A one-dimensional mixture of two Bose gases with contact repulsion

Spinless particles fill an infinite line, with ħ = 1, total density 1 and pair potentials λc δ(x − x′). We bound the ground-state energy per particle, E, at λ = 0.02, 0.1, 1 and 10.

Species | Density | Mass | c with A | c with B
A (boson) | 0.4 | 1 | 8 | 3
B (boson) | 0.6 | 1 | 3 | 5

Bounds on E and e(γ) are rounded outwards (lower ones down, upper ones up). Gaps come from the printed numbers.

A Lieb–Liniger gas of density n, inverse mass μ and coupling g has the energy density μn³e(γ)/2, with γ = g/(μn). Here e rises from γ at weak coupling to π²/3, and is enclosed from its integral equation, at the unrounded γ. The lowest state of any symmetry is bosonic, so this is a lower bound for any set of species that share μ and g. Split H into such pieces, where the μ's of those that hold a species add to at most its 1/mass, and the g's of those that hold a pair to at most its λc. The pieces' energies add to a lower bound.

λ | Piece | n | μ | g | γ | e(γ) ≥ | Energy
0.02 | AB | 1 | 0.55 | 0.06 | 0.109 | 0.094569 | 0.026006
0.02 | A | 0.4 | 0.45 | 0.1 | 0.556 | 0.39957 | 0.005754
0.02 | B | 0.6 | 0.45 | 0.04 | 0.148 | 0.12536 | 0.006092
So E ≥ 0.03785.
0.1 | AB | 1 | 0.58 | 0.3 | 0.517 | 0.3765 | 0.10919
0.1 | A | 0.4 | 0.42 | 0.5 | 2.98 | 1.345 | 0.01808
0.1 | B | 0.6 | 0.42 | 0.2 | 0.794 | 0.5337 | 0.02421
So E ≥ 0.1514.
1 | AB | 1 | 0.85 | 3 | 3.53 | 1.482 | 0.6299
1 | A | 0.4 | 0.15 | 5 | 83.3 | 3.137 | 0.0151
1 | B | 0.6 | 0.15 | 2 | 22.2 | 2.773 | 0.0449
So E ≥ 0.689.
10 | AB | 1 | 1 | 30 | 30.0 | 2.893 | 1.4465
So E ≥ 1.446. Unused coupling: AA 50, BB 20.

From above, a group of species shares one Lieb–Liniger wavefunction, with μ averaged over its particles and g over its pairs. Groups that overlap are independent, and add the mean field λc n n′ for each two of their species.

λ | Group | n | μ | g | γ | e(γ) ≤ | Energy
0.02 | A | 0.4 | 1 | 0.16 | 0.400 | 0.30292 | 0.009693
0.02 | B | 0.6 | 1 | 0.1 | 0.167 | 0.13960 | 0.015077
Mean field adds 0.014400, so E ≤ 0.03917.
0.1 | A | 0.4 | 1 | 0.8 | 2.00 | 1.051 | 0.03363
0.1 | B | 0.6 | 1 | 0.5 | 0.833 | 0.5548 | 0.05992
Mean field adds 0.07200, so E ≤ 0.1656.
1 | AB | 1 | 1 | 4.52 | 4.52 | 1.686 | 0.8430
So E ≤ 0.843.
10 | AB | 1 | 1 | 45.2 | 45.2 | 3.018 | 1.5090
So E ≤ 1.509.

Method | λ = 0.02 | λ = 0.1 | λ = 1 | λ = 10
E ≥, pieces of one species (0.02 s per λ) | 0.02476 | 0.0935 | 0.322 | 0.442
E ≥, pieces of up to two species (0.03 s) | 0.03785 | 0.1514 | 0.689 | 1.446
E ≤, all independent | 0.03917 | 0.1656 | 1.043 | 7.643
E ≤, one group | 0.03970 | 0.1681 | 0.843 | 1.509
E ≤, all apart | 0.05238 | 0.2146 | 0.955 | 1.539
E ≤, best grouping | 0.03917 | 0.1656 | 0.843 | 1.509
best gap/upper bound | 3.4% | 8.6% | 18% | 4.2%